A one-dimensional cluster A₃B₃ with contact forces

The real line holds three bosons A of mass 2 and three bosons B of mass 1. H = Σpᵢ²/2mᵢ + Σgᵢⱼδ(xᵢ − xⱼ) over 15 pairs (ħ = 1), where g(AA) = −2, g(AB) = −2 and g(BB) = −1. Is A₃B₃ stable, and where is the bottom E of its spectrum?

Decimal bounds, including those on the margin of stability, are rounded outwards (lower ones down, upper ones up). Percentages come from the printed bounds.

A pair of reduced mass μ has the cusp exp(−κ|x|), with κ = −μg: κ(AA) = 2 × 1 = 2, κ(AB) = 2 × 2/3 = 4/3 and κ(BB) = 1 × 1/2 = 1/2. So A₂ is bound at −½ × 2 × 2 = −2, AB is bound at −½ × 4/3 × 2 = −4/3 and B₂ is bound at −½ × 1/2 × 1 = −1/4.

Hall–Post: the internal kinetic energy is the sum of the pairs' relative ones with weights (mᵢ + mⱼ)/9, and each weight divides that pair's energy. That gives E ≥ −3 × 2/(4/9) − 9 × (4/3)/(1/3) − 3 × (1/4)/(2/9) = −423/8 = −52.8750.

Barta: E is at least the least Hψ/ψ of any positive ψ. The product ψ of the 15 cusps cancels every δ, and decays in each gap at the rate a = Σκ of the pairs spanning it. With vᵢ = −∂ᵢ ln ψ/mᵢ, the ten orderings up to reflection have
ordering | a | v | Hψ/ψ = −Σ½mv² | probability, rounded to sum to 1
AAABBB | 8, 12, 12, 9, 5 | −4, −2, 0, 3, 4, 5 | −45 | 0.0910
AABABB | 8, 12, 35/3, 9, 5 | −4, −2, 1/3, 4/3, 4, 5 | −127/3 | 0.0936
AABBAB | 8, 12, 35/3, 31/3, 5 | −4, −2, 1/3, 4/3, 8/3, 5 | −365/9 | 0.0816
AABBBA | 8, 12, 35/3, 31/3, 8 | −4, −2, 1/3, 4/3, 7/3, 4 | −119/3 | 0.0510
ABAABB | 8, 31/3, 35/3, 9, 5 | −4, −7/3, −2/3, 4/3, 4, 5 | −373/9 | 0.1087
ABABAB | 8, 31/3, 35/3, 31/3, 5 | −4, −7/3, −2/3, 4/3, 8/3, 5 | −119/3 | 0.0947
ABABBA | 8, 31/3, 35/3, 31/3, 8 | −4, −7/3, −2/3, 4/3, 7/3, 4 | −349/9 | 0.0592
ABBAAB | 8, 31/3, 35/3, 31/3, 5 | −4, −7/3, −4/3, 2/3, 8/3, 5 | −119/3 | 0.0947
BAAABB | 5, 31/3, 35/3, 9, 5 | −5, −8/3, −2/3, 4/3, 4, 5 | −127/3 | 0.1740
BAABAB | 5, 31/3, 35/3, 31/3, 5 | −5, −8/3, −2/3, 4/3, 8/3, 5 | −365/9 | 0.1515
The least value, in AAABBB, proves E ≥ −45. The probabilities go as 1/Πa, and averaging with their unrounded values gives E ≤ −41.2136.

The v need not be a gradient. Squaring ∂ᵢ + mᵢvᵢ proves E ≥ −max Σ½mv² whenever the separation speeds of two neighbours, before and after their exchange, add up to at least −2g: 4 for AA, 4 for AB and 2 for BB. The optimum rounds to this, with v reversed and negated in mirror images.
ordering | v | Σ½mv²
AAABBB | −3.89, −1.89, 0.11, 2.79, 3.79, 4.79 | 41.26245
AABABB | −3.97, −1.97, 0.17, 1.49, 3.87, 4.87 | 41.22325
AABBAB | −4.01, −2.01, 0.22, 1.22, 2.84, 4.95 | 41.20545
AABBBA | −4.04, −2.04, 0.27, 1.27, 2.27, 4.16 | 41.20815
ABAABB | −4.06, −2.42, −0.56, 1.44, 3.89, 4.89 | 41.3211
ABABAB | −4.1, −2.4, −0.63, 1.27, 2.82, 4.98 | 41.24595
ABABBA | −4.13, −2.36, −0.67, 1.33, 2.33, 4.17 | 41.2784
ABBAAB | −4.13, −2.35, −1.35, 0.75, 2.75, 4.98 | 41.2546
BAAABB | −4.99, −2.63, −0.63, 1.37, 3.9, 4.9 | 41.25075
BAABAB | −5, −2.7, −0.7, 1.3, 2.77, 4.99 | 41.24795
In BAAABB, for instance, BA has 2.36 + 1.64 = 4 with ABAABB, AA has 2 × 2 = 4, AB has 2.53 + 1.47 = 4 with BAABAB and BB has 2 × 1 = 2. Hence E ≥ −41.3211.

For an upper bound, let the rate in a gap depend freely on the two groups that it separates: a = 8.1 for A–A₂B₃, 5 for B–A₃B₂, 12 for A₂–AB₃, 10.4 for AB–A₂B₂, 8.8 for B₂–A₃B, 11.7 for A₃–B₃ and 11.7 for A₂B–AB₂.
ordering | probability, rounded to sum to 1 | v | Σ½mv² | contacts Σga
AAABBB | 0.0950 | −4.05, −1.95, 0.15, 2.9, 3.8, 5 | 44.15 | −16.2 − 24 − 23.4 − 8.8 − 5 = −77.4
AABABB | 0.0950 | −4.05, −1.95, 0.3, 1.45, 3.8, 5 | 42.07 | −16.2 − 24 − 23.4 − 17.6 − 5 = −86.2
AABBAB | 0.0804 | −4.05, −1.95, 0.3, 1.3, 2.7, 5 | 40.89 | −16.2 − 24 − 11.7 − 20.8 − 10 = −82.7
AABBBA | 0.0496 | −4.05, −1.95, 0.3, 1.3, 2.3, 4.05 | 40.14 | −16.2 − 24 − 11.7 − 10.4 − 16.2 = −78.5
ABAABB | 0.1096 | −4.05, −2.3, −0.65, 1.45, 3.8, 5 | 41.29 | −16.2 − 20.8 − 23.4 − 17.6 − 5 = −83
ABABAB | 0.0927 | −4.05, −2.3, −0.65, 1.3, 2.7, 5 | 40.11 | −16.2 − 20.8 − 23.4 − 20.8 − 10 = −91.2
ABABBA | 0.0573 | −4.05, −2.3, −0.65, 1.3, 2.3, 4.05 | 39.36 | −16.2 − 20.8 − 23.4 − 10.4 − 16.2 = −87
ABBAAB | 0.0927 | −4.05, −2.3, −1.3, 0.65, 2.7, 5 | 40.11 | −16.2 − 10.4 − 23.4 − 20.8 − 10 = −80.8
BAAABB | 0.1775 | −5, −2.7, −0.65, 1.45, 3.8, 5 | 42.04 | −10 − 20.8 − 23.4 − 17.6 − 5 = −76.8
BAABAB | 0.1502 | −5, −2.7, −0.65, 1.3, 2.7, 5 | 40.85 | −10 − 20.8 − 23.4 − 20.8 − 10 = −85
The unrounded entries give E ≤ −41.2270, and sums of 3, 8 and 24 such functions, which lack in–out correlation between identical particles, give −41.2356, −41.2375 and −41.2382 (0.71 s).

Against E ≤ −41.2382, relative gaps are 28% for Hall–Post, 9.1% for Barta and 0.034% for the unrounded v, whose bound is −41.2523 (90 ms). Uncertified, the optimum's multipliers (and the trial state) give probability 0.179 (0.178) to BAAABB, 0.149 (0.151) to BAABAB and 0.110 (0.109) to ABAABB, the trial state's three likeliest orderings, while ⟨δ⟩ is 3.81 (3.82) for AA, 2.94 (2.93) for AB and 2.26 (2.26) for BB.

The same bound on the fragments gives thresholds of at least −27.5987 for B + A₃B₂, at least −19.8789 for A + A₂B₃, at least −16.8412 for B₂ + A₃B, at least −13.4114 for AB + A₂B₂, at least −9.8200 for A₂B + AB₂, at least −9.1147 for A₂ + AB₃ and −9 for A₃ + B₃. So A₃B₃ is stable, by at least 13.6395, or about 33% of |E|.